Thermal correlation of the spin-½ transverse-field Ising ferromagnet on the two-sided comb at T = 3

The infinite two-sided comb has sites A, B and C in each cell (x). The bonds are A–A(1), A–B, A–C and their translates, where a bare letter means cell 0. Each site has Pauli matrices X, Y, Z, and H is the sum of −XᵢXⱼ over bonds and −(1/2) Zᵢ over sites. Bound ⟨X₁X₂⟩, where spin 1 is on A and spin 2 is on A(1), in any equilibrium state at temperature T = 3 that has all of H's symmetries.

Bounds are rounded outwards (lower ones down, upper ones up), unless marked "about". Gaps come from the printed numbers.

In equilibrium no local operator a can lower the free energy, which gives the energy–entropy balance ⟨a†[H,a]⟩/T ≥ ⟨a†a⟩ ln(⟨a†a⟩/⟨aa†⟩). The right side is convex, and so at least its tangent (1 + t)⟨a†a⟩ − c⟨aa†⟩ whenever c ≥ eᵗ.

Number the nearby sites 3 = A(−1), 4 = B, 5 = C, 6 = A(2), 7 = B(1), 8 = C(1). Then [H, X₁] = −iY₁ and [H, Z₁] = 2iY₁X₂ + 2iY₁X₃ + 2iY₁X₄ + 2iY₁X₅, and so on. Symmetry, with complex conjugation, reduces the averages needed below to m₁ = ⟨X₁X₂⟩, m₂ = ⟨Z₁⟩, m₃ = ⟨X₁X₄⟩, m₄ = ⟨X₂X₃⟩, m₅ = ⟨X₂X₄⟩, m₆ = ⟨Y₁Y₂⟩, m₇ = ⟨Z₁X₂X₃⟩, m₈ = ⟨Z₁X₂X₄⟩ and m₉ = ⟨Z₁Z₂⟩. Each inequality is scaled to whole numbers.

For a lower bound:
a = Z₂ − iX₁Y₂ has ⟨a†a⟩ = 2 − 2m₁, ⟨aa†⟩ = 2 + 2m₁ and ⟨a†[H,a]⟩ = −4 + 8m₁ + 2m₂ + 8m₃ − 4m₄ − 8m₅, and with t = 1/2, c = 5/3 gives −3 + 27m₁ + 2m₂ + 8m₃ − 4m₄ − 8m₅ ≥ 0.
a = X₂ − iY₂ + X₁Z₂ has ⟨a†a⟩ = 3 − 2m₁ + 2m₂, ⟨aa†⟩ = 3 + 2m₁ − 2m₂ and ⟨a†[H,a]⟩ = −2 + 7m₁ + m₂ + 8m₃ − 4m₄ − 8m₅ − m₆ − 2m₇ − 4m₈, and with t = 1/2, c = 5/3 gives −1 + 52m₁ − 36m₂ + 16m₃ − 8m₄ − 16m₅ − 2m₆ − 4m₇ − 8m₈ ≥ 0.
The positive operator (1 + X₂X₄)(1 − X₁X₄) gives 1 − m₁ − m₃ + m₅ ≥ 0.
The positive operator (1 + X₂X₃)(1 + X₁X₃) gives 1 + 2m₁ + m₄ ≥ 0.
Stationarity, ⟨[H, X₁Y₂]⟩ = 0, gives −m₁ + 2m₂ + m₆ + 2m₇ + 4m₈ = 0.
Added with weights 14, 1, 128, 64, 2, these make 149 + 428m₁ − 4m₂ ≥ 0. As no m exceeds 1 in size, m₁ ≥ −153/428, about −0.357.

For an upper bound:
a = Z₂ + iX₁Y₂ − iY₁X₂ − Z₁ has ⟨a†a⟩ = 4 + 4m₁ + 4m₆ − 4m₉, ⟨aa†⟩ = 4 − 4m₁ − 4m₆ − 4m₉ and ⟨a†[H,a]⟩ = 8 + 16m₁ + 16m₃ + 8m₄ + 16m₅ + 8m₆ − 8m₉, and with t = 2, c = 15/2 gives 31 − 55m₁ + 8m₃ + 4m₄ + 8m₅ − 59m₆ − 31m₉ ≥ 0.
a = Z₂ + iX₁Y₂ + iY₁X₂ + Z₁ has ⟨a†a⟩ = 4 + 4m₁ − 4m₆ + 4m₉, ⟨aa†⟩ = 4 − 4m₁ + 4m₆ + 4m₉ and ⟨a†[H,a]⟩ = 8 + 16m₁ + 8m₂ + 16m₃ + 8m₄ + 16m₅ − 8m₆ + 8m₉, and with t = 2, c = 15/2 gives 31 − 55m₁ + 4m₂ + 8m₃ + 4m₄ + 8m₅ + 59m₆ + 31m₉ ≥ 0.
Added with weights 1, 1, these make 62 − 110m₁ + 4m₂ + 16m₃ + 8m₄ + 16m₅ ≥ 0. As no m exceeds 1 in size, m₁ ≤ 53/55, about 0.964.

Imposing this for every a on k connected sites, at 12 equally spaced t up to ±1.375, with stationarity and positive density matrices on k + 1 sites, is a semidefinite program. Gaps are relative to a 14-site cluster's uncertified 0.32.
k | shapes of k sites | unknown averages | m₁ ≥ | m₁ ≤ | gap | time
1 | 2 | 8 | −0.987 | 0.999 | 621% | 0.6 s
2 | 2 | 34 | −0.055 | 0.722 | 243% | 0.3 s
3 | 3 | 187 | 0.105 | 0.590 | 152% | 4 s

At k = 3, the range is [−0.983, 0.983] without the balance inequalities, [0.019, 0.972] with only the negative t, [0.090, 0.591] with only the positive t, and [0.097, 0.630] with four t up to ±1.125. Leaving out stationarity gives [0.101, 0.600]. At other temperatures, with the t spaced to suit, it is [0.068, 0.100] at T = 12, [0.107, 0.239] at T = 6, [0.002, 0.925] at T = 3/2 and [−0.008, 0.981] at T = 3/4.